Six spin-polarized electrons on Haldane's sphere at 2l = 12 with Coulomb repulsion in the n = 1 level

N = 6 spin-polarized electrons share the 13 orbitals of one Landau level on a sphere, a finite shell with l = 6. That is one flux quantum above the value 2l = (5/2) N − 4 of Jain's ν = 2/5 state. With n_m the number of pairs of angular momentum 2l − m (m odd), and Haldane's pseudopotentials V_m as coefficients,
H = 0.5194 n₁ + 0.4209 n₃ + 0.3243 n₅ + 0.2848 n₇ + 0.2649 n₉ + 0.2555 n₁₁.
These are the rounded values for 1/r (in units of e²/εℓ) in the n = 1 Landau level, with r the chord in magnetic lengths ℓ and radius √5. There is no neutralizing background. Bound the ground-state energy E.

Bounds are rounded outwards (lower ones down, upper ones up), and the certificate's constant down. Gaps come from the printed numbers.

The 6 numbers n_m ≥ 0 sum to 15. Spread evenly over the pair states they give 5.877, the mean energy of all 1,716 states. The occupations 1100000111100 of the L_z orbitals give E ≤ 5.599. An unrestricted determinant (80 ms) gives E ≤ 5.590. The best vector in 94 occupation states (10 ms) gives E ≤ 5.496. Gaps to the best upper bound are given as shares of the 0.381 gained below that mean.

Minimizing ⟨H⟩ over mean n_m, under conditions that every state obeys, bounds E from below. The rank-k density multipole has the square G_k = 6 + 2 Σ R_k(m) n_m ≥ 0, where the 6j symbol in R_k(m) = 13(−1)^m{6 6 12−m; 6 6 k} makes it a polynomial in x = (12 − m)(13 − m)/84 − 1: R₁ = x, R₂ = (84 x² + x − 28)/55.
With G₁ alone, the minimum 5.295 has n₁ = 42/19 and n₅ = 243/19, where R₁ ≈ 0.571, −0.333 and G₁ = 0. Dually, with rounded multipliers, every V_m ≥ 0.3961 + 0.2156 R₁, and Σ R_k n_m ≥ −3, so E ≥ 15·0.3961 − 3·0.2156 ≥ 5.294.
With G₁ and G₂ alone, the minimum 5.360 has n₁ = 273/95, n₅ = 638/57 and n₁₁ = 14/15, where R₂ ≈ 0, −0.345, 0.929 and G₁ = G₂ = 0. Dually, again with rounded multipliers, every V_m ≥ 0.4061 + 0.1981 R₁ + 0.0460 R₂, so E ≥ 15·0.4061 − 3·0.2441 ≥ 5.359.
With G₁, …, G₅ alone, the minimum 5.392 has n₁ ≈ 2.73, n₃ = 21/17, n₅ ≈ 7.90 and n₇ ≈ 3.14, where R₅ ≈ −0.370, 0.263, −0.377, 0.211 and G₁ = G₂ = G₅ = 0.
With G₁, …, G₁₀ alone, the minimum 5.396 has n₁ ≈ 2.66, n₃ ≈ 1.40, n₅ ≈ 8.05, n₇ ≈ 2.58 and n₉ ≈ 0.324, where R₁₀ ≈ −0.001, −0.039, −0.276, −0.334, 0.429 and G₁ = G₂ = G₅ = G₁₀ = 0.
Each row gives the bound, and the multipole that its minimum violates most, both from unrounded n_m.
conditions | E ≥ | gap | worst multipole | time
G_k, k ≤ 1 | 5.295 | 53% | G₅ = −5.3 | <1 ms
G_k, k ≤ 2 | 5.360 | 36% | G₅ = −5.8 | <1 ms
G_k, k ≤ 3 | 5.360 | 36% | G₅ = −5.8 | <1 ms
G_k, k ≤ 4 | 5.360 | 36% | G₅ = −5.8 | <1 ms
G_k, k ≤ 5 | 5.392 | 27% | G₁₀ = −0.56 | <1 ms
G_k, k ≤ 6 | 5.392 | 27% | G₁₀ = −0.56 | <1 ms
G_k, k ≤ 8 | 5.392 | 27% | G₁₀ = −0.56 | <1 ms
G_k, k ≤ 10 | 5.396 | 26% | all ≥ 0 | <1 ms
Onsager's choice, subtracting the potential's own multipole expansion, gives 4.713 (gap 206%).

A rounded certificate for the full linear program subtracts
0.1014 G₁ + 0.0113 G₂ + 0.0117 G₅ + 0.0065 G₁₀
from H, leaving the constant −0.78540 and pair energies ≥ 0.41205. So E ≥ 15·0.41205 − 0.78540 ≥ 5.395. The best trial state's excess of 0.101 over that sits, by unrounded values, in G₅ (41%), G₂ (29%), G₁₀ (12%), n₁₁ (12%) and G₁ (5%), with the other 1% in smaller terms. The unrounded certificate, which isn't printed, proves the stronger 5.396.

For cubic O, O†O + OO† has no three-body part, so it constrains the n_m too. Its positivity for O = a†a†a† (T1: 13 blocks up to 2×2, 20 ms) gives 5.463 (gap 8.7%). Adding O = a†a†a (T2: 17 blocks up to 6×6, 40 ms) gives 5.467 (gap 7.6%). In all, 5.467 ≤ E ≤ 5.496, with the lower bound from the run with T2, whose own certificate isn't printed.

The mean n_m at each optimum, and the structure factor from all the unrounded n_m (uncertified):
m | x | spread evenly | linear program | + T1, T2 | best trial
1 | 0.57 | 4.42 | 2.66 | 3.17 | 2.91
3 | 0.07 | 3.65 | 1.40 | 1.85 | 2.86
5 | −0.33 | 2.88 | 8.05 | 5.82 | 4.62
7 | −0.64 | 2.12 | 2.58 | 2.71 | 3.17
9 | −0.86 | 1.35 | 0.32 | 1.25 | 1.13
11 | −0.98 | 0.58 | 0 | 0.19 | 0.30
G_k/6 for k = 1, …, 12, linear program: 0, 0, 1.93, 0.52, 0, 1.05, 1.38, 0.76, 0.10, 0, 0.41, 0.85.
+ T1, T2: 0.00, 0.43, 1.42, 0.46, 0.32, 0.83, 1.14, 0.73, 0.34, 0.30, 0.37, 0.68.
Best trial: 0.01, 0.43, 1.27, 0.55, 0.59, 0.82, 0.79, 0.70, 0.49, 0.32, 0.38, 0.65.

Adding ⟨H⟩ ≤ 5.496 and extremizing each quantity proves that every ground state has 2.36 ≤ ⟨n₁⟩ ≤ 3.73, 1.34 ≤ ⟨n₃⟩ ≤ 3.99, 6.25 ≤ ⟨G₃⟩ ≤ 8.92 and G₁ ≤ 0.430. As L(L + 1) = 42 G₁, its angular momentum is L ≤ 3, out of a possible 21.